Relaxation of a shock in a biased exclusion process with up to 3 particles a site

A particle hops from a site with a to a neighbour with b at rate u(a)v(b) times 9/10 to the right and 1/10 to the left, where u(1…3) = 1, 2, 3 and v(0…2) = 2, 1, 2. Detailed balance makes minus the generator similar to a symmetric H = Σhᵢ on the infinite chain. Bound Δ, the infimum of its positive spectrum over finite changes to the empty chain, the full chain and the kink that is empty on the left and full on the right.

All bounds are rounded outwards (lower ones down, upper ones up). The percentage width comes from the printed bounds, as does the percentage after “more than”, which is rounded up.

By occupations, minus the generator has these nonzero blocks on one bond:
01 10: [[1,−1], [−9,9]]/5, eigenvalues 0, 2
02 11 20: [[4,−4,0], [−9,10,−1], [0,−36,36]]/10, characteristic polynomial x(25x² − 125x + 118), eigenvalues 0, (25 − 3√17)/10, (25 + 3√17)/10
03 12 21 30: [[3,−3,0,0], [−9,10,−1,0], [0,−9,10,−1], [0,0,−27,27]]/5, characteristic polynomial x(25x³ − 250x² + 718x − 600), eigenvalues 0, 1.51, 2.79, 5.70
13 22 31: [[3,−3,0], [−36,40,−4], [0,−27,27]]/10, characteristic polynomial x(20x² − 140x + 213), eigenvalues 0, (35 − 4√10)/10, (35 + 4√10)/10
23 32: [[3,−3], [−27,27]]/5, eigenvalues 0, 6
The largest eigenvalue of any block is at most 6. The slowest blocks on two bonds are
001 010 100: [[1,−1,0], [−9,10,−1], [0,−9,9]]/5, eigenvalues 0, 7/5, 13/5
002 011 020 101 110 200: [[4,−4,0,0,0,0], [−9,12,−1,−2,0,0], [0,−36,40,0,−4,0], [0,−18,0,20,−2,0], [0,0,−9,−18,28,−1], [0,0,0,0,−36,36]]/10, characteristic polynomial x(x − 2)(625x⁴ − 7500x³ + 31650x² − 54100x + 29757), eigenvalues 0, 1.04, 2, 2.70, 3.79, …
3 particles: eigenvalues 0, 1.01, 2.15, 2.22, 2.96, …
4 particles: eigenvalues 0, 1.51, 2.03, 2.48, 3.48, …
5 particles: eigenvalues 0, 1.30, 2.19, 2.87, 3.31, …
6 particles: eigenvalues 0, 1.47, 2.37, 2.62, 4.13, …
133 223 232 313 322 331: [[3,−3,0,0,0,0], [−36,46,−6,−4,0,0], [0,−54,60,0,−6,0], [0,−27,0,30,−3,0], [0,0,−54,−36,94,−4], [0,0,0,0,−27,27]]/10, eigenvalues 0, 2.08, 2.62, 4.09, 6.67, …

Upper bounds. A lone particle or hole has the band w(1 − (3/5)cos k), with w = 2 or 6, so Δ ≤ 4/5. A kink's sector has exactly one zero mode, so by min–max the second level of any truncation is at least Δ. The configurations …0033…, …001233…, …0010233…, …002133…, …0013233… give [[6,−6,0,0,0], [−18,28,−2,−2,−6], [0,−18,30,0,0], [0,−18,0,27,0], [0,−54,0,0,65]]/10, whose lowest level is about 0.0555 and whose second is at most 2.00. A droplet, a few particles in the empty chain or holes in the full one, has no zero mode, so its first level counts. It is taken up to translation, at k = 0. Keeping more and more configurations:
sector of | configurations kept | Δ ≤ | seconds, including any abandoned larger truncations
…0033… | 5, 22, 198 | 2.00, 1.03, 0.807 | 0.8
…00133… | 7, 27, 232 | 1.84, 1.17, 0.892 | 0.7
…00233… | 7, 27, 232 | 1.33, 1.03, 0.859 | 0.8
…00200… | 3, 5, 9, 15, 31 | 1.74, 1.56, 1.52, 1.51, 1.51 | 0.05
…00300… | 6, 15, 45, 120, 496 | 2.60, 2.21, 2.13, 2.13, 2.13 | 1
…003100… | 10, 31, 122, 441 | 3.41, 2.91, 2.72, 2.70 | 1
…33133… | 3, 5, 9, 15, 31 | 2.32, 2.30, 2.30, 2.30, 2.30 | 0.05
…33033… | 6, 15, 45, 120, 496 | 3.56, 3.39, 3.39, 3.39, 3.39 | 1
…330233… | 10, 31, 122, 441 | 3.41, 3.27, 3.27, 3.27 | 1

Lower bounds. Let εₘ be the least nonzero level of m consecutive terms with open ends. Terms more than 1 apart commute, so their products are ≥ 0, and ‖h‖ ≤ 6. Squaring the block and adding its translates, as Knabe did, then gives Δ ≥ (mεₘ − 6)/(m − 1), which no length below makes positive. More flexibly, a semidefinite program makes Σᵢⱼhᵢhⱼ/(m − |i − j|) − γΣhᵢ/m + Y⊗1 − 1⊗Y ≥ 0 on the block, where Y acts on the excited states of m − 1 terms, within each class of strings that they connect. Over all translates Y cancels and only distant products are missing, so H² ≥ γH and Δ ≥ γ.
m | largest matrix | εₘ ≥ | particles in it | unknowns in Y | γ | seconds
2 | 12 | 1.005 | 3 | 14 | 0.769 | 0.04
3 | 44 | 0.8817 | 3 | 258 | 0.784 | 0.2
4 | 155 | 0.8358 | 3 | 3918 | 0.785 | 16
5 | 580 | 0.8149 | 3 | – | not run | 0.9

What mattered at m = 3. Each version of that inequality is limited by a worst block state (uncertified), whose products at distance 0, 1, … add up to about the best γ, in units of its energy. With Y = 0 it has 15, 47, 38% of its energy on successive terms, whereas Y forces equal shares.
version | % of its energy in the leading parts of h, by particles n on the bond | products by distance | γ
Y = 0 | n = 1: 47, n = 3: 30, n = 2: 23 | 1.708, −1.226, 0.001 | 0.483
no products beyond distance 1 | n = 1: 70, n = 3: 15, n = 2: 13, n = 4: 1, the rest: 1 | 1.885, −1.104 | 0.781
full | n = 1: 72, n = 3: 14, n = 2: 12, n = 4: 1, the rest: 1 | 1.890, −1.107, 0.001 | 0.784

So 0.785 ≤ Δ ≤ 4/5, a width of 1.9% of the upper bound. No kink or droplet has a positive level more than 1.9% below the lower of the lone particle's and hole's bands.